Counting the bound states of the well e^(−r) + e^(−3r/2)

In the continuum in three dimensions, H = −∇² + V(r) (ħ = 1, mass ½), with V(r) = −60(e^(−r) + e^(−3r/2)). For E = 0, −10 and −30, limit the number N(ℓ) of levels below E with angular momentum ℓ, and the total Σ(2ℓ + 1)N(ℓ).

Limits and their constants are rounded outwards to the digits shown (lower ones down, upper ones up), before being turned into whole counts. The tables' limits and the percentages come from the printed numbers.

In t = ln r, N(ℓ) counts the levels of −d²/dt² − q below −λ², where λ = ℓ + ½ and q = r²(E − V). At E = 0, q = 60r²(e^(−r) + e^(−1.5r)), which peaks at r ≈ 1.7. As q ≤ 45.25 ≤ 7.5², only ℓ ≤ 6 can count (Hardy). Each nodal interval needs its own share of ∫q₊^p dt, where q₊ = max(q, 0) (Bargmann for p = 1, otherwise Glaser–Martin–Grosse–Thirring):
∫q₊ dt = 260/3 ≈ 86.667, times 1/2, gives N ≤ 43.34/λ
∫q₊² dt = 204194/75 ≈ 2722.6, times 3/16, gives N ≤ 510.5/λ³
∫q₊⁴ dt ≈ 3904700, times 945/8192, gives N ≤ 450500/λ⁷
∫√q₊ dt ≈ 18.884, times 2/π, gives N ≤ 12.03, as V is monotonic (Calogero–Cohn)
Solvable wells in t, with y ∝ r^b, give both limits. Pöschl and Teller's c + Ay/(1 + y)² has ⌈(√(A + b²/4) − 2√(λ² − c))/b − ½⌉ levels. A negative count means none. Interval arithmetic proves:
(a) Aimed at ℓ = 4, y = (r/1.6)^(5/4) allows q ≥ −42.63 + 340y/(1 + y)², so N ≥ ⌈14.259 − 8√(λ² + 42.63)/5⌉.
(b) Aimed at ℓ = 0, y = (r/1.4)² allows q ≥ −3.69 + 172y/(1 + y)², so N ≥ ⌈6.076 − √(λ² + 3.69)⌉.
(c) Aimed at ℓ = 4, y = (r/1.7)² allows q ≤ 4.57 + 164y/(1 + y)², so N ≤ ⌈5.923 − √(λ² − 4.57)⌉ for λ² > 4.57.
(d) Aimed at ℓ = 0, y = (r/1.4)² allows q ≤ 0.01 + 224y/(1 + y)², so N ≤ ⌈7.000 − √(λ² − 0.01)⌉.
The table has the three integral limits that depend on λ, which are to be rounded down, and the lettered ones, which are to be rounded up. Then come the range that all the limits prove, Calogero and Cohn's included, and the true N from a validated node count.
ℓ | p=1 | p=2 | p=4 | (a) | (b) | (c) | (d) | proved | N
0 | 86.7 | 4090 | 57700000 | 3.78 | 4.09 | none | 6.52 | 5–7 | 6
1 | 28.9 | 152 | 26400 | 3.54 | 3.63 | none | 5.51 | 4–6 | 5
2 | 17.4 | 32.7 | 739 | 3.07 | 2.92 | 4.63 | 4.51 | 4–5 | 4
3 | 12.4 | 11.91 | 70.1 | 2.40 | 2.08 | 3.16 | 3.51 | 3–4 | 3
4 | 9.64 | 5.61 | 12.1 | 1.57 | 1.18 | 1.97 | 2.51 | 2 | 2
5 | 7.88 | 3.07 | 2.96 | 0.59 | 0.25 | 0.86 | 1.51 | 1 | 1
6 | 6.67 | 1.86 | 0.92 | −0.49 | −0.71 | −0.21 | 0.51 | 0 | 0
The total, 91, is bracketed by 5 + 12 + 20 + 21 + 18 + 11 = 87 and 7 + 18 + 25 + 28 + 18 + 11 = 107. For ℓ ≤ 6, Bargmann alone allows 575, and all the integrals 252. Numerically, as λ rises from ½, N drops at λ ≈ 0.84, 2.07, 3.19, 4.25, 5.27 and 6.26. These have Σλ ≈ 21.88 and Σλ³ ≈ 510.4, which are 50% and 99.98% of their Lieb–Thirring limits, 43.34 and 510.5.

At E = −10, q = 10r²(−1 + 6e^(−r) + 6e^(−1.5r)), which peaks at r ≈ 1.1 and vanishes at 2.09. As q ≤ 26.05 ≤ 5.5², only ℓ ≤ 4 can count. The integrals are about 37.098, 673.86, 322050 and 10.693, so N ≤ 18.55/λ, 126.4/λ³, 37160/λ⁷ and 6.81.
Morse's c + A(2y − y²) has ⌈(√A − √(λ² − c))/|b| − ½⌉ levels.
(a) Aimed at ℓ = 3, y = r/1.1 allows q ≥ −13.92 + 39(2y − y²), so N ≥ ⌈5.744 − √(λ² + 13.92)⌉.
(b) Aimed at ℓ = 0, y = (r/1.2)^(5/4) allows q ≥ −1.96 + 26(2y − y²), so N ≥ ⌈3.579 − 4√(λ² + 1.96)/5⌉.
(c) Aimed at ℓ = 3, y = r³ allows q ≤ 4.46 + 100y/(1 + y)², so N ≤ ⌈2.871 − 2√(λ² − 4.46)/3⌉ for λ² > 4.46.
(d) Aimed at ℓ = 0, y = r² allows q ≤ 0.01 + 108y/(1 + y)², so N ≤ ⌈4.721 − √(λ² − 0.01)⌉.
ℓ | p=1 | p=2 | p=4 | (a) | (b) | (c) | (d) | proved | N
0 | 37.1 | 1020 | 4760000 | 1.97 | 2.38 | none | 4.24 | 3–5 | 3
1 | 12.4 | 37.5 | 2180 | 1.72 | 1.93 | none | 3.23 | 2–4 | 3
2 | 7.42 | 8.09 | 60.9 | 1.25 | 1.28 | 1.98 | 2.23 | 2 | 2
3 | 5.30 | 2.95 | 5.78 | 0.62 | 0.56 | 1.02 | 1.23 | 1–2 | 1
4 | 4.13 | 1.39 | 0.995 | −0.11 | −0.20 | 0.23 | 0.23 | 0 | 0
The total, 29, is bracketed by 3 + 6 + 10 + 7 = 26 and 5 + 12 + 10 + 14 = 41.

At E = −30, q = 30r²(−1 + 2e^(−r) + 2e^(−1.5r)), which peaks at r ≈ 0.69 and vanishes at 1.14. As q ≤ 10.2 ≤ 3.5², only ℓ ≤ 2 can count. The integrals are about 13.037, 91.327, 6623.1 and 6.1309, so N ≤ 6.519/λ, 17.13/λ³, 764.1/λ⁷ and 3.91.
(a) Aimed at ℓ = 0, y = (r/0.69)^(3/2) allows q ≥ −0.36 + 10(2y − y²), so N ≥ ⌈1.608 − 2√(λ² + 0.36)/3⌉.
(b) Aimed at ℓ = 2, y = (r/0.65)³ allows q ≤ 2.11 + 33.2y/(1 + y)², so N ≤ ⌈1.485 − 2√(λ² − 2.11)/3⌉ for λ² > 2.11.
(c) Aimed at ℓ = 0, y = (r/0.55)^(5/2) allows q ≤ 0.13 + 48y/(1 + y)², so N ≤ ⌈2.317 − 4√(λ² − 0.13)/5⌉.
ℓ | p=1 | p=2 | p=4 | (a) | (b) | (c) | proved | N
0 | 13.1 | 138 | 97900 | 1.08 | none | 2.04 | 2–3 | 2
1 | 4.35 | 5.08 | 44.8 | 0.53 | 1.24 | 1.16 | 1–2 | 1
2 | 2.61 | 1.10 | 1.26 | −0.11 | 0.13 | 0.34 | 0–1 | 0
The total, 5, is bracketed by 2 + 3 = 5 and 3 + 6 + 5 = 14.